A wire network of eight cells at flux 1/10 per square

· · 1 · · ·
· · 2 2 · ·
3 4 2 2 · ·
5 4 2 2 6 7
8 · · · · ·

Equal digits mark the unit squares of one cell, and thin wires follow the cells' outlines. With f = 1/10 flux quanta per square, bound the lowest eigenvalue λ of (−i d/ds − a)², where a is the vector potential along a wire and junctions are Kirchhoff. In a superconductor, λ sets the Little–Parks shift of Tc.

Bounds are rounded outwards (lower ones down, upper ones up). Percentages come from the printed bounds.

From the picture's lower left corner, the junctions are at A(2, 4), B(3, 4), C(1, 3), D(2, 3), E(0, 2), F(1, 2), G(4, 2), H(5, 2), I(0, 1), J(1, 1), K(2, 1), L(4, 1), M(5, 1). A ring of length P whose flux is δ from an integer costs at least (2πδ/P)². Share out each wire's kinetic energy among rings:

cells enclosed | wires | P | flux | level | share | share×level ≥
1 | AB AB′ | 4 | 1/10 | π²/400 | 2/3 | 0.0164
2 | AB AD BG DK GL KL | 10 | 3/5 | 4π²/625 | 1/6 | 0.0105
6 | GH GL HM LM | 4 | 1/10 | π²/400 | 1/6 | 0.0041
7 | HM HM′ | 4 | 1/10 | π²/400 | 2/3 | 0.0164
1, 2 | AB′ AD BG DK GL KL | 12 | 7/10 | π²/400 | 1/3 | 0.0082
2, 6 | AB AD BG DK GH HM KL LM | 12 | 7/10 | π²/400 | 1/6 | 0.0041
4, 5 | CD CF DK EF EI IJ JK | 8 | 3/10 | 9π²/1600 | 1/6 | 0.0092
5, 8 | EF EI FJ IJ′ | 6 | 1/5 | π²/225 | 1/3 | 0.0146
6, 7 | GH GL HM′ LM | 6 | 1/5 | π²/225 | 1/3 | 0.0146
3, 4, 5 | CD CE DK EI IJ JK | 8 | 2/5 | π²/100 | 1/6 | 0.0164
3, 5, 8 | CE CF EI FJ IJ′ | 8 | 3/10 | 9π²/1600 | 1/3 | 0.0185

No wire's shares may exceed 1 in all, and each wire collects share×level from every ring through it. The phase θ is for later.

wire | cells beside it | ℓ | θ = 2πf∫x dy | share used | cost per probability
AB | 1, 2 | 1 | 0 | 1 | 0.0164 + 0.0105 + 0.0041 = 0.0310
AB′ | 1 | 3 | −π/5 | 1 | 0.0164 + 0.0082 = 0.0246
AD | 2 | 1 | −2π/5 | 2/3 | 0.0105 + 0.0082 + 0.0041 = 0.0228
BG | 2 | 3 | −8π/5 | 2/3 | 0.0105 + 0.0082 + 0.0041 = 0.0228
CD | 4 | 1 | 0 | 1/3 | 0.0092 + 0.0164 = 0.0256
CE | 3 | 2 | 0 | 1/2 | 0.0164 + 0.0185 = 0.0349
CF | 3, 4 | 1 | −π/5 | 1/2 | 0.0092 + 0.0185 = 0.0277
DK | 2, 4 | 2 | −4π/5 | 1 | 0.0105 + 0.0082 + 0.0041 + 0.0092 + 0.0164 = 0.0484
EF | 3, 5 | 1 | 0 | 1/2 | 0.0092 + 0.0146 = 0.0238
EI | 5 | 1 | 0 | 1 | 0.0092 + 0.0146 + 0.0164 + 0.0185 = 0.0587
FJ | 4, 5 | 1 | −π/5 | 2/3 | 0.0146 + 0.0185 = 0.0331
GH | 6 | 1 | 0 | 2/3 | 0.0041 + 0.0041 + 0.0146 = 0.0228
GL | 2, 6 | 1 | −4π/5 | 1 | 0.0105 + 0.0041 + 0.0082 + 0.0146 = 0.0374
HM | 6, 7 | 1 | −π | 1 | 0.0041 + 0.0164 + 0.0041 = 0.0246
HM′ | 7 | 3 | −6π/5 | 1 | 0.0164 + 0.0146 = 0.0310
IJ | 5, 8 | 1 | 0 | 1/3 | 0.0092 + 0.0164 = 0.0256
IJ′ | 8 | 3 | π/5 | 2/3 | 0.0146 + 0.0185 = 0.0331
JK | 4 | 1 | 0 | 1/3 | 0.0092 + 0.0164 = 0.0256
KL | 2 | 2 | 0 | 2/3 | 0.0105 + 0.0082 + 0.0041 = 0.0228
LM | 6 | 1 | 0 | 2/3 | 0.0041 + 0.0041 + 0.0146 = 0.0228

The cheapest wire bounds the whole, so λ ≥ 0.0228, set by AD, BG, GH, KL and LM. From above, London's trial state has constant modulus. If its phase winds (0, 1, 0, 0, 0, 0, 0, 0) times around the cells, its loop currents 2πj obey Kirchhoff's equations, with lengths as resistances and winding − flux as the source:

4j₁ − j₂ = −1/10
−j₁ + 10j₂ − 2j₄ − j₆ = 1 − 3/5
4j₃ − j₄ − j₅ = −1/10
−2j₂ − j₃ + 6j₄ − j₅ = −1/5
−j₃ − j₄ + 4j₅ − j₈ = −1/10
−j₂ + 4j₆ − j₇ = −1/10
−j₆ + 4j₇ = −1/10
−j₅ + 4j₈ = −1/10

Thus j ≈ (−0.0182, 0.0271, −0.0501, −0.0423, −0.0580, −0.0261, −0.0315, −0.0395), and Σj×(right side) ≈ 0.04164. Times 4π², over the total length 31, this gives λ ≤ 0.05303. The windings (0, 0, 0, 0, 0, 0, 0, 0) give the next-lowest value, 0.1299.

Solving on each wire gives an exact count. The levels below k² number Σ⌊kℓ/π⌋ plus the negative pivots of the Hermitian matrix with diagonal Σ cot kℓ and off-diagonals −Σexp(iθ)/sin kℓ.

Here every kℓ is below π, so only the pivots count.

k | pivots, A to M | count
0.2217 | 10.1, 3.51, 11.0, 5.04, 10.3, 7.60, 9.05, 7.86, 7.30, 5.23, 3.44, 6.48, 0.00086 | 0
0.2218 | 10.1, 3.51, 11.0, 5.04, 10.3, 7.59, 9.05, 7.86, 7.30, 5.23, 3.44, 6.47, −0.0034 | 1

The count gives 0.049150 ≤ λ ≤ 0.049196. The rings reach 46% of that upper bound, and London's exceeds it by 7.8%.

The three methods at this and other fields:

flux f | rings' bound, best shares | λ | London's bound | windings
1/12 | 0.0248 | 0.0477 to 0.0478 | 0.0505 | (0, 1, 0, 0, 0, 0, 0, 0)
1/10 | 0.0245 | 0.049150 to 0.049196 | 0.0531 | (0, 1, 0, 0, 0, 0, 0, 0)
1/6 | 0.0474 | 0.0919 to 0.0920 | 0.136 | (0, 1, 0, 0, 0, 0, 0, 0)
1/4 | 0.0752 | 0.167 to 0.168 | 0.219 | (0, 2, 0, 1, 0, 0, 0, 0)
1/3 | 0.0304 | 0.198 to 0.199 | 0.297 | (0, 2, 0, 1, 0, 0, 0, 0)
5/12 | 0.0529 | 0.263 to 0.264 | 0.383 | (0, 3, 0, 1, 1, 0, 1, 0)
1/2 | 0.0629 | 0.225 to 0.226 | 0.390 | (0, 3, 1, 1, 0, 1, 0, 1)